Ising star of five spins with a mode that stretches one bond

With Pauli matrices X, Y, Z, and no cut-off on the quanta, whose energy is the unit,
H = h + a†a + gV(a + a†), g = 1.5,
h = 0.5(X₁ + X₂ + X₃ + X₄ + X₅) − 0.25(Z₁Z₂ + Z₁Z₃ + Z₁Z₄ + Z₁Z₅),
V = Z₁Z₄.
Enclose the lowest energy E.

Bounds are rounded outwards (lower ones down, upper ones up). Gaps come from the printed numbers.

h has the lowest level −2.629. With |A|² = A†A, dropping |a + gV|² leaves h − 2.25V² ≥ −4.879, where
V² = 1.
The bound ignores the commutators
C = [h, V] = −i(Y₁Z₄ + Z₁Y₄),
D = [V, C] = −2(X₁ + X₄),
C†C = 2 + 2X₁X₄.

Eigenstates have ⟨[H, Va]⟩ = ⟨(C − V)a − gV²⟩ = 0. Adding cg times this and its adjoint turns the square into |a + g(1 − c)V − gcC|², and leaves h − g²[(1 + c²)V² − c(1 − c)D + c²C†C]. Its lowest level, a lower bound on E for any c, is at least −4.652 at c = 0.03, −4.527 at 0.05, −4.330 at 0.1, −4.439 at 0.15 and −4.816 at 0.2 (near the best of eleven values tried, 20 ms in all). For c = 0.1 the operator is
h − 2.2725V² + 0.2025D − 0.0225C†C = −2.3175 + 0.095(X₁ + X₄) + 0.5(X₂ + X₃ + X₅) − 0.25(Z₁Z₂ + Z₁Z₃ + Z₁Z₄ + Z₁Z₅) − 0.045X₁X₄.

The adiabatic bound works with the coordinate q = (a + a†)/2 instead. The zero-point energy of an oscillator of frequency κ gives a†a ≥ (1 − κ²)q² − (1 − κ)/2, and what is left can be minimized at each q. The lowest level of h + 3qV is concave in q, so it lies above its chords, and its slope is at most 3 in size. At q = −1.75, −1.5, …, 1.75 it is at least −7.255, −6.516, −5.783, −5.056, −4.342, −3.655, −3.036, −2.629, −2.723, −3.229, −3.879, −4.578, −5.297, −6.027, −6.762. With κ = 0.1 the worst piece is −2.118 + 2.932q + 0.99q² − 0.45, at q ≈ −1.481, so E ≥ −4.739. A finer and wider grid gives −4.739 at κ = 0.1, and a coherent state at q = −1.5 gives E ≤ −4.265.

Ritz gives −3.324 with 1 quantum, −3.734 with 2, −4.141 with 4 and −4.2760 with 8. From below, E ≥ x if every 32×32 pivot Fₙ = h + n − x − (n + 1)g²VFₙ₊₁⁻¹V is positive, where a completed square shows Fₙ ≥ n/2 for large n. With that and Ritz at 26 quanta, E is in [−4.2782484, −4.2782483] (90 ms). Relative to the shift from h's level (≈ 1.65) the gaps are 36% (square), 3.1% (commutator) and 28% (adiabatic).

uncertified means | h | D | C†C
lowest level at c = 0 | −2.63 | 3.68 | 3.80
at c = 0.1 | −2.39 | 2.03 | 3.55
Ritz state, with ⟨a†a⟩ ≈ 2.1 | −2.12 | 0.82 | 3.52

As g varies, with the lower bounds on the left:
g | square | commutator (c) | adiabatic (κ) | E | coherent state
0.375 | −2.770 | −2.714 (0.2) | −2.804 (0.8) | [−2.686, −2.685] | −2.641
0.75 | −3.192 | −2.976 (0.2) | −3.159 (0.4) | [−2.892, −2.891] | −2.789
1.125 | −3.895 | −3.475 (0.2) | −3.793 (0.2) | [−3.386, −3.385] | −3.344
1.5 | −4.879 | −4.330 (0.1) | −4.739 (0.1) | [−4.279, −4.278] | −4.265
2.25 | −7.692 | −7.049 (0.05) | −7.519 (0.05) | [−7.033, −7.032] | −7.029
3 | −11.629 | −10.967 (0.03) | −11.449 (0.05) | [−10.952, −10.951] | −10.950